The 2pσ level of KF²⁷⁺ at R = 0.8 bohr

An electron in ℝ³ has H = −½Δ − 19/r_A − 9/r_B in atomic units, with A and B fixed 0.8 apart. In ξ = (r_A+r_B)/0.8 and η = (r_B−r_A)/0.8, 2pσ has axial angular momentum m = 0, no node in ξ and one node in η. We enclose the 2pσ eigenvalue E.

Bounds are rounded outwards (lower ones down, upper ones up). Gaps and percentages come from the printed numbers, unless stated otherwise.

At R = 0 the level is the 2p state of charge 28, at −98. 1sσ and 2pσ never cross, so at large R they end at −361/2 (n = 1 on A) and −361/8 (n = 2 on A), 2pσ with parabolic numbers n₁ = 0, n₂ = 1. The multipole series −361/8 − 9/R − 27/(19R²) − 54/(361R³) estimates −58.9, without proof.

With E = −(25/8)p², 2r_Ar_B(H−E) splits into
X = −∂(ξ²−1)∂ + p²(ξ²−1) − 22.4ξ on ξ > 1 and Y = −∂(1−η²)∂ + p²(1−η²) − 8η on |η| < 1.
Let α be X's lowest eigenvalue, and β Y's second. Both grow with p, and they cancel at the p of 2pσ. So any p and λ with α ≥ λ ≥ −β prove E ≥ −(25/8)p², and the reverse inequalities prove the reverse.

For a lower bound take p = 4.57 and λ = −14.85, and put ν = 22.4/2p = 1120/457 and x = 9.14(ξ−1). Expand in Laguerre functions, f = e^(−x/2) Σ cₖLₖ(x). X is the diagonal 18.28(k+1/2) − ν(ν−1) − 22.4, plus D†D with D = x d/dx + x/2 − 663/457. D†D is a sum of squares that link neighbouring k. Dropping the squares that reach k ≥ 2 can only lower X + 14.85. It leaves a diagonal tail ≥ 34.5 and this form, exact in the proof and rounded here:
−1.965c₀² + 16.31c₁² + (1.451c₀ + c₁)².
Gaussian elimination, here and below on the exact form, gives the pivots 0.139 (c₀), 2.20 (c₁). Each negative one counts an eigenvalue under λ, and with no negative pivot, α ≥ −14.85.

On series Σ (2l+1)uₗPₗ(η) of Legendre polynomials, Y − 14.85 has the form Σ [(2l+1)(l²+l−22.85)uₗ² + 8(l+1)(uₗ−uₗ₊₁)² + 20.8849(l+1)(l+2)(uₗ−uₗ₊₂)²/(2l+3)]. Dropping the squares that reach l ≥ 7 leaves a tail ≥ 33.15 and this symmetric 7×7 band matrix:
l | diagonal | to l+1 | to l+2 | pivot
0 | −0.9267 | −8 | −13.92 | −0.927
1 | −13.49 | −16 | −25.06 | 55.6
2 | 5.476 | −24 | −35.80 | 19.3
3 | 51.52 | −32 | −46.41 | 12.8
4 | 139.1 | −40 | −56.96 | 63.9
5 | 213.1 | −48 | – | 45.4
6 | 353.9 | – | – | 249
With one negative pivot, β ≥ 14.85 and E ≥ −(25/8)(4.57)² ≥ −65.27.

For an upper bound keep every square, but set the coefficients with k ≥ 2 or l ≥ 7 to zero, which can only raise α and β. At p = 4.55, λ = −14.87 and ν = 32/13, X + 14.87 gives
−2.028c₀² + 16.17c₁² + (1.462c₀ + c₁)² + (0.4615c₁)²,
which is about −0.91 at (c₀, c₁) = (10, −1), so α < −14.87. Y − 14.87 gives Σ [(2l+1)(l²+l−22.87)uₗ² + 8(l+1)(uₗ−uₗ₊₁)² + 20.7025(l+1)(l+2)(uₗ−uₗ₊₂)²/(2l+3)]:
l | diagonal | to l+1 | to l+2 | pivot
0 | −1.068 | −8 | −13.80 | −1.07
1 | −13.77 | −16 | −24.84 | 46.1
2 | 4.942 | −24 | −35.49 | 17.9
3 | 50.76 | −32 | −46.01 | 7.70
4 | 138.1 | −40 | −56.46 | 43.1
5 | 279.3 | −48 | – | −36.8
6 | 486.4 | – | – | 414
With 2 negative pivots, β < 14.87 and E < −64.69.

Keeping N Laguerre and L Legendre terms, and tuning p, gives these bounds on E. The spreads are the distances between the two bounds on α, and on β, at the true p.
N | L | α spread | β spread | lower | upper | gap/(−E) | time
0 | 0 | – | – | −623 | none | – | 7 ms
2 | 3 | 0.001 | 12 | −271 | −60 | 325% | 9 ms
2 | 5 | 0.001 | 2 | −71.4 | −64.5 | 11% | 7 ms
2 | 7 | 0.001 | 0.03 | −64.98 | −64.81 | 0.26% | 7 ms
2 | 9 | 0.001 | 0.0002 | −64.8354 | −64.8260 | 0.015% | 7 ms
3 | 11 | 1×10⁻⁶ | 9×10⁻⁷ | −64.826955 | −64.826943 | 1.9×10⁻⁵% | 7 ms
4 | 13 | 6×10⁻⁹ | 2×10⁻⁹ | −64.826944639 | −64.826944595 | 6.8×10⁻⁸% | 7 ms
The first row, with no squares, solves 2p + 11.2/p − 125.44/p² = 28.4. With long cuts but one whole group of squares omitted, the bound is −321 without p²(1−η²) (395% too low), −199 without 8(1−η) (207% too low) and −74.2 without D†D (14% too low). The estimate −58.9 was 9.1% too high.

Uncertified, the eigenfunctions of X and Y for 2pσ have ⟨ξ⟩ = 1.130, ⟨ξ²⟩ = 1.293, ⟨η⟩ = −0.798 and ⟨η²⟩ = 0.718. So ⟨1/r_A⟩ = (5/2)(1.130 − 0.798)/(1.293 − 0.718) = 1.44, ⟨1/r_B⟩ = (5/2)(1.130 + 0.798)/(1.293 − 0.718) = 8.38. Their unrounded values give ⟨−½Δ⟩ = 38.1 and, by the virial theorem, dE/dR = 33.

Changing the number of ξ nodes from 0, cuts that reach a gap of 0.01% before rounding give:
level | ξ, η nodes | p | N | L | E
2pσ | 0, 1 | 4.6 | 3 | 8 | [−64.830, −64.826]
3pσ | 1, 1 | 3.1 | 4 | 8 | [−30.882, −30.878]
4pσ | 2, 1 | 2.5 | 5 | 8 | [−18.866, −18.864]
5pσ | 3, 1 | 2.0 | 6 | 7 | [−12.708, −12.706]
6pσ | 4, 1 | 1.7 | 8 | 7 | [−9.1325, −9.1322]
Written as −784/(2(n−δ)²), their midpoints have the quantum defects δ ≈ −0.459, −0.563, −0.558, −0.554 and −0.552.